Barta bounds for the 5gδ level of OH⁸⁺ at R = 1.2

An electron in ℝ³ has H = −½Δ − 8/r_A − 1/r_B in atomic units, with A and B fixed 1.2 apart. With ξ = (r_A+r_B)/1.2 and η = (r_B−r_A)/1.2, 5gδ is ρ²e^(2iφ)f(ξ)g(η), in cylindrical ρ and φ, where f has no node and g has 2 nodes. We enclose its energy E without any integral.

Bounds are rounded outwards (lower ones down, upper ones up). Gaps come from the printed bounds.

For E = −(25/18)p², 2r_Ar_B(H−E) acts on fg as the sum of
X = −(ξ²−1)∂² − 6ξ∂ + p²(ξ²−1) − 10.8ξ and Y = −(1−η²)∂² + 6η∂ + p²(1−η²) − 8.4η.
X's lowest eigenvalue α and Y's third β grow with p and cancel at 5gδ, so α + β ≥ 0 at some p proves E ≥ −(25/18)p². Barta's inequality, applied between the nodes, keeps them within the ranges of Xf/f and Yg/g for trial functions with the right numbers of nodes. These ratios have poles unless Xf and Yg vanish at the nodes.

From below, take p = 1.084, t = (ξ−1)/(ξ+1) in [0,1), and f = (ξ+1)^(1.982) e^(−1.084ξ)h(t). Then Xf/f has the term (2.168×4.982 − 10.8)ξ ≥ 0.000976, and the rest is −10.2430 − 7.8923t − [t(1−t)²h″ + (3 − 2.372t − 4.964t²)h′]/h. Put h = exp(∫v dt) with v = 0.921. That makes the rest
−13.0060 − 6.5560t + 6.2683t² − 0.8482t³,
whose turning and end values are −13.0060 at t = 0, −14.8663 at 0.59 and −14.1418 at 1. Adding the ξ term's 0.000976, α ≥ −14.866.
Put g = (η+0.181)(η−0.536)exp(∫v dη) with v = ℓ + (η+0.181)(η−0.536)(−0.006 + 0.001η), where ℓ ≈ 0.8404 + 0.0393η has the least degree that makes Yg vanish at −0.181 and 0.536. Then Yg/g = 1.1751 − 8.4η − 1.1751η² − (1−η²)(0.7486 + 0.0568η − 0.0060η² + 0.0012η³ + 0.0001η⁴ − (1×10⁻⁵)η⁵ + (1×10⁻⁶)η⁶) + 6η(0.8410 + 0.0413η − 0.0064η² + 0.001η³) − (−14.4604 − 3.4143η − 0.1575η² + 0.0247η³ − 0.004η⁴), the last bracket coming from differentiating the factor (η+0.181)(η−0.536). That is
14.8868 + 0.0035η − 0.0148η² − 0.0072η³ + 0.0039η⁴ + 0.0012η⁵ + 0.0001η⁶ − (1×10⁻⁵)η⁷ + (1×10⁻⁶)η⁸,
whose turning and end values are 14.8784 at η = −1, 14.8870 at 0.11 and 14.8735 at 1. So β ≥ 14.873, α + β ≥ 0.007, and E ≥ −(25/18)(1.084)² ≥ −1.6321. Here and below, coefficients are shown rounded, but each step and value uses the exact ones.

From above, take p = 1, and f = (ξ+1)^(2.4) e^(−ξ)h(t). Then Xf/f has the term (2×5.4 − 10.8)ξ = 0, and the rest is −12 − 10.56t − [t(1−t)²h″ + (3 − 1.2t − 5.8t²)h′]/h. Put h = exp(∫v dt) with v = 1.51. That makes the rest
−16.53 − 11.028t + 13.318t² − 2.280t³,
whose turning and end values are −16.530 at t = 0, −19.008 at 0.47 and −16.520 at 1. So α ≤ −16.52.
Put g = (η+0.18)(η−0.54)exp(∫v dη) with v ≈ 0.848 + 0.093η, which makes Yg vanish at −0.18 and 0.54. Then Yg/g = 1 − 8.4η − η² − (1−η²)(0.812 + 0.158η + 0.009η²) + 6η(0.848 + 0.093η) − (−14.298 − 3.458η − 0.373η²)
= 14.486 − 0.015η + 0.736η² + 0.158η³ + 0.009η⁴,
whose turning and end values are 15.087 at η = −1, 14.486 at 0.01 and 15.373 at 1. So β ≤ 15.38, α + β ≤ −1.14, and E ≤ −(25/18)(1)² ≤ −1.38.

At p = 1.084, α's floor −14.866 becomes −18.14 without the coefficient 0.921. At p = 1.084, β's floor 14.873 becomes 12.78 with the node −0.181 at −0.231, 9.99 with the node −0.181 at −0.131, 8.35 with the node 0.536 at 0.486, 11.59 with the node 0.536 at 0.586, 14.833 without the coefficient −0.006 and 14.870 without the coefficient 0.001. Without (ξ+1)^(1.982), Xf/f would fall like −4.296ξ and give no bound.

Tuning p, the nodes and the polynomials in the two exponents, of the listed degrees in t and η, gives these bounds on E. It starts from a fit to the finite-difference results below. The slack is how far the floors lie under α and β at the true p.
degrees | lower | upper | gap/(−E) | slack under α, β | time
0, 2 | −1.87 | −1.10 | 47% | 3, 0.02 | 70 ms
0, 3 | −1.87 | −1.10 | 47% | 3, 0.001 | 90 ms
1, 4 | −1.64 | −1.51 | 8.0% | 0.06, 3×10⁻⁵ | 90 ms
1, 5 | −1.64 | −1.51 | 8.0% | 0.06, <10⁻⁶ | 0.2 s
2, 6 | −1.6276 | −1.6240 | 0.22% | 0.01, <10⁻⁶ | 0.2 s
3, 8 | −1.62668 | −1.62600 | 0.042% | 0.0007, <10⁻⁶ | 0.3 s
4, 10 | −1.626635 | −1.626590 | 0.0028% | 0.0002, <10⁻⁶ | 0.3 s

Finite differences, uncertified, give E ≈ −1.62662 and α = −β ≈ −14.88, with g vanishing at η ≈ −0.181 and 0.536.